Forces and potentials from energy bounds for ¹A′ and ³A′ in He₂H³⁺ (triangle with sides R and 3R/2 at 90°, R = 1.25 bohr)

Two electrons move in the continuum around fixed nuclei: He(1) is a distance R from He(2) and H is 3R/2 from it, at an angle of 90°, where R = 1.25. In atomic units Ĥ = h₁ + h₂ + 1/r₁₂, with h = −∇²/2 − 2/r_He(1) − 2/r_He(2) − 1/r_H. Energies omit the nuclear repulsion, 4/1.25 + 2/1.875 + 2/2.253 ≈ 5.154. The point group is Cs, with He(1) at (0.84, 0, 0), He(2) at (−0.28, −0.56, 0) and H at (−1.12, 1.12, 0). In each of the sectors ¹A′ (totally symmetric) and ³A′, the levels are E₀ ≤ E₁ ≤ …, with each multiplet counted once. What does an enclosure of E₀ prove about the exact state?

Bounds are rounded outwards (lower ones and ρ down, upper ones up), and the factor 2λ + 2c − s is rounded up. Relative widths come from the printed numbers.

Certified lower bounds on the levels of h include −4.482 (1a′), −3.254 (2a′), −2.410 (3a′) and −1.786 (4a′). Their sums bound the levels of Ĥ, as the repulsion is positive. Bazley's projection, 1/r₁₂ ≥ (Q r₁₂ Q)⁻¹ with Q spanned by the pairs of 36 orbitals, restores part of it:

sector | some low configurations without repulsion | Bazley's E₀ ≥ | Bazley's E₁ ≥
¹A′ | (1a′)² −8.964, 1a′ 2a′ −7.736, 1a′ 3a′ −6.892 | −7.944 | −6.608
³A′ | 1a′ 2a′ −7.736, 1a′ 3a′ −6.892, 1a′ 4a′ −6.268 | −7.043 | −6.343

A normalized ψ of K correlated Gaussians has λ = ⟨Ĥ⟩ and r = (Ĥ − λ)ψ. Even with half its kinetic energy, h is certified to stay above −6.7. So with T the electrons' kinetic energy and any s > 0, Ĥ + c ≥ (T + s)/2 for c = 13.4 + s/2. Given ρ ≤ E₁ and μ ≥ ⟨r|(Ĥ + c)⁻¹|r⟩, the weighted Temple inequality bounds λ − E₀ by ε = μ(ρ + c)/(ρ − λ). Where Bazley's bound on E₀ is closer, ε is the distance to that. The part χ of ψ orthogonal to the exact state lies above ρ and has ⟨χ|Ĥ − E₀|χ⟩ ≤ ε, so ‖χ‖² ≤ b = ε/(ρ − λ) and ⟨χ|T|χ⟩ ≤ τ = 2ε + (2λ + 2c − s)b. By hydrogen's inequality ⟨χ|1/r|χ⟩ ≤ ‖χ‖‖∇χ‖, its 1/r₁₂ is at most √(bτ), and its Σ1/r over both electrons twice that. For an operator A ≥ 0, √⟨A⟩ obeys the triangle inequality, so the exact mean lies between the two values (√⟨ψ|A|ψ⟩ ± √⟨χ|A|χ⟩)², once the larger is divided by 1 − b. Each step is rounded outwards, with μ covering the rounding of λ, and each ± has one more unit in its last digit for the rounding of the root before it.

¹A′ has ρ = −6.608, s = 2 and c = 14.4. Some smaller bases give:

K | λ | μ | ε | b | τ | √(T in ψ) ± √τ | exact T
32 | −7.8864 | 0.00410 | 0.0250 | 0.0196 | 0.267 | 1.933 ± 0.518 | [2.0, 6.2]
64 | −7.88786 | 0.000577 | 0.00352 | 0.00276 | 0.0375 | 1.933 ± 0.195 | [3.0, 4.6]
128 | −7.888047 | 6.11×10⁻⁵ | 0.000372 | 0.000291 | 0.00396 | 1.9333 ± 0.0631 | [3.49, 3.99]

At K = 256 (24 s), λ = −7.8880659 and μ = 8.06×10⁻⁶. Rounding up, ε = 0.0000491, b = 0.0000491/1.2800659 = 3.84×10⁻⁵, τ = 2·0.0000491 + 11.03·3.84×10⁻⁵ = 0.000522 and √(bτ) = 0.000142.

A | mean in ψ | its root ± √(bound in χ) | exact mean | relative width
T | 3.73781 | 1.9333 ± 0.0230 | [3.64, 3.83] | 5.1%
1/r₁₂ | 0.97678 | 0.9883 ± 0.0121 | [0.952, 1.001] | 5.0%
Σ1/r_He(1) | 2.82708 | 1.6814 ± 0.0170 | [2.77, 2.89] | 4.2%
Σ1/r_He(2) | 2.95740 | 1.7197 ± 0.0170 | [2.89, 3.02] | 4.4%
Σ1/r_H | 1.03372 | 1.0167 ± 0.0170 | [0.999, 1.069] | 6.8%

³A′ has ρ = −6.343, s = 2 and c = 14.4. Some smaller bases give:

K | λ | μ | ε | b | τ | √(T in ψ) ± √τ | exact T
32 | −7.0250 | 0.00361 | 0.0180 | 0.0264 | 0.373 | 2.200 ± 0.612 | [2.5, 8.2]
64 | −7.02637 | 0.000548 | 0.00647 | 0.00947 | 0.134 | 2.199 ± 0.368 | [3.3, 6.7]
128 | −7.026554 | 6.45×10⁻⁵ | 0.000761 | 0.00112 | 0.0159 | 2.199 ± 0.128 | [4.2, 5.5]

At K = 256 (25 s), λ = −7.026574 and μ = 8.87×10⁻⁶. Rounding up, ε = 0.000105, b = 0.000105/0.683574 = 0.000154, τ = 2·0.000105 + 12.75·0.000154 = 0.00218 and √(bτ) = 0.000580.

A | mean in ψ | its root ± √(bound in χ) | exact mean | relative width
T | 4.83687 | 2.1993 ± 0.0468 | [4.63, 5.05] | 8.7%
1/r₁₂ | 0.68289 | 0.8264 ± 0.0242 | [0.643, 0.724] | 12%
Σ1/r_He(1) | 2.89778 | 1.7023 ± 0.0342 | [2.78, 3.02] | 8.3%
Σ1/r_He(2) | 2.87155 | 1.6946 ± 0.0342 | [2.75, 2.99] | 8.4%
Σ1/r_H | 1.00767 | 1.0038 ± 0.0342 | [0.94, 1.08] | 14%

The total energy E is E₀ ∈ [λ − ε, λ] plus the centres' own [5.1541, 5.1542]. The virial theorem gives the force on a uniform stretch, −R dE/dR = E + ⟨T⟩:

state | E | E + ⟨T⟩ | dE/dR | the frame tends to
¹A′ | [−2.7341, −2.7338] | [0.9059, 1.0962] | [−0.88, −0.72] | expand
³A′ | [−1.8726, −1.8723] | [2.7574, 3.1777] | [−2.55, −2.20] | expand

The exact means are ordered (with overlapping ones in braces) as follows.
T: ¹A′ < ³A′
1/r₁₂: ³A′ < ¹A′
Σ1/r_He(1): {¹A′, ³A′}
Σ1/r_He(2): {³A′, ¹A′}
Σ1/r_H: {³A′, ¹A′}